Rabi model with a Kerr term: fifth level of a sector

A doublet (σz = ±1, σ₊ = σ₋† = |↑⟩⟨↓|) couples to an untruncated oscillator a. In units of a's quantum,
H = a†a + 0.1σz + 0.02a†²a² + 0.8(a + a†)(σ₊ + σ₋).
Enclose the fifth-lowest eigenvalue E among the states that H connects to |0,↑⟩ (no quanta).

Bounds are rounded outwards (lower ones down, upper ones up). Gaps come from the printed numbers.

aσ₋ annihilates |0,↑⟩, and a†σ₋ and a†σ₊ alternately generate |0,↑⟩, |1,↓⟩, |2,↑⟩, |3,↓⟩, |4,↑⟩, …. In this chain d(n) = ⟨n|H|n⟩ and β(n) = ⟨n−1|H|n⟩², counting sites from 0.
|2j,↑⟩: d(2j) = 2j + 0.1 + 0.02(2j)(2j−1) = 0.08j² + 1.96j + 0.1, β(2j) = 0.64(2j).
|2j+1,↓⟩: d(2j+1) = (2j+1) − 0.1 + 0.02(2j+1)(2j) = 0.08j² + 2.04j + 0.9, β(2j+1) = 0.64(2j+1).
Thus d = 0.1, 0.9, 2.14, 3.02, 4.34, 5.3, 6.7, 7.74, … and β = 0, 0.64, 1.28, 1.92, 2.56, 3.2, 3.84, 4.48, ….

For any weight q > 0, a link can lower the energy by at most qψ(n)² + (β/q)ψ(n−1)², by a completed square. So H ≥ diag R, with R(n) = d(n) − q(n) − β(n+1)/q(n+1) and q(0) = 0. For the tail, q(2j) = 0.4(2j) and q(2j+1) = 0.32(2j+1) give
R(2j) = 0.08j² + 1.96j + 0.1 − 0.4(2j) − 2 = 0.08j² + 1.16j − 1.9,
R(2j+1) = 0.08j² + 2.04j + 0.9 − 0.32(2j+1) − 1.6 = 0.08j² + 1.4j − 1.02.
Beyond site 11, R(n) ≥ R(12) = 7.94 ≥ x = 3.778, so there the pivots of H − x, eliminated inwards by p(n) = d(n) − x − β(n+1)/p(n+1), are at least q(n). From q(12) = 4.8, rounding down:
p(11): 9.322 − 7.68/4.8 → 7.722
p(10): 8.122 − 7.04/7.722 → 7.21
p(9): 6.562 − 6.4/7.21 → 5.674
p(8): 5.442 − 5.76/5.674 → 4.426
p(7): 3.962 − 5.12/4.426 → 2.805
p(6): 2.922 − 4.48/2.805 → 1.324
p(5): 1.522 − 3.84/1.324 → −1.379
p(4): 0.562 + 3.2/1.379 → 2.882
p(3): −0.758 − 2.56/2.882 → −1.647
p(2): −1.638 + 1.92/1.647 → −0.473
p(1): −2.878 + 1.28/0.473 → −0.172
p(0): −3.678 + 0.64/0.172 → 0.042
With four negative pivots, Sylvester's law of inertia allows at most four levels below x, so E ≥ 3.778.

Cutting the chain after site 11 can only raise each level (Ritz). At x = 3.78, rounding up:
p(11): 9.32 → 9.32
p(10): 8.12 − 7.04/9.32 → 7.365
p(9): 6.56 − 6.4/7.365 → 5.692
p(8): 5.44 − 5.76/5.692 → 4.429
p(7): 3.96 − 5.12/4.429 → 2.804
p(6): 2.92 − 4.48/2.804 → 1.323
p(5): 1.52 − 3.84/1.323 → −1.382
p(4): 0.56 + 3.2/1.382 → 2.876
p(3): −0.76 − 2.56/2.876 → −1.65
p(2): −1.64 + 1.92/1.65 → −0.476
p(1): −2.88 + 1.28/0.476 → −0.19
p(0): −3.68 + 0.64/0.19 → −0.311
Five are negative, so E < 3.78.

Likewise, with more digits and enough sites to converge, for levels 1 to 6:
level | uncoupled | lower | upper
1 | 0.1 | −0.6084 | −0.6083
2 | 0.9 | 0.4591 | 0.4592
3 | 2.14 | 1.4632 | 1.4633
4 | 3.02 | 2.6232 | 2.6233
5 | 4.34 | 3.7788 | 3.7789
6 | 5.3 | 4.9377 | 4.9378
Levels 2 and 3 stay at least 1.00 apart.

Levels 4 to 6 have the mean spacing D ≈ 1.16. Each row is a separate certificate, whose pivots keep more digits than the worked ones.
last site kept | lower (pivots) | upper (chain cut there) | gap/D | time
4 | 2.10 (tail) | 5.62 | 3.0 | 3 ms
5 | 2.30 (tail) | 4.55 | 1.9 | 3 ms
7 | 3.71 | 3.89 | 0.16 | 3 ms
9 | 3.7740 | 3.7829 | 0.0077 | 3 ms
12 | 3.7788008 | 3.7788109 | 8.7e-6 | 3 ms
14 | 3.778807694 | 3.778807726 | 2.8e-8 | 4 ms
(tail): set by the least R further out.

The uncertified eigenvector's largest weights are 26% on |2,↑⟩, 21% on |6,↑⟩ and 18% on |3,↓⟩, with ⟨a†a⟩ ≈ 4.18 and ⟨σz⟩ ≈ 0.109.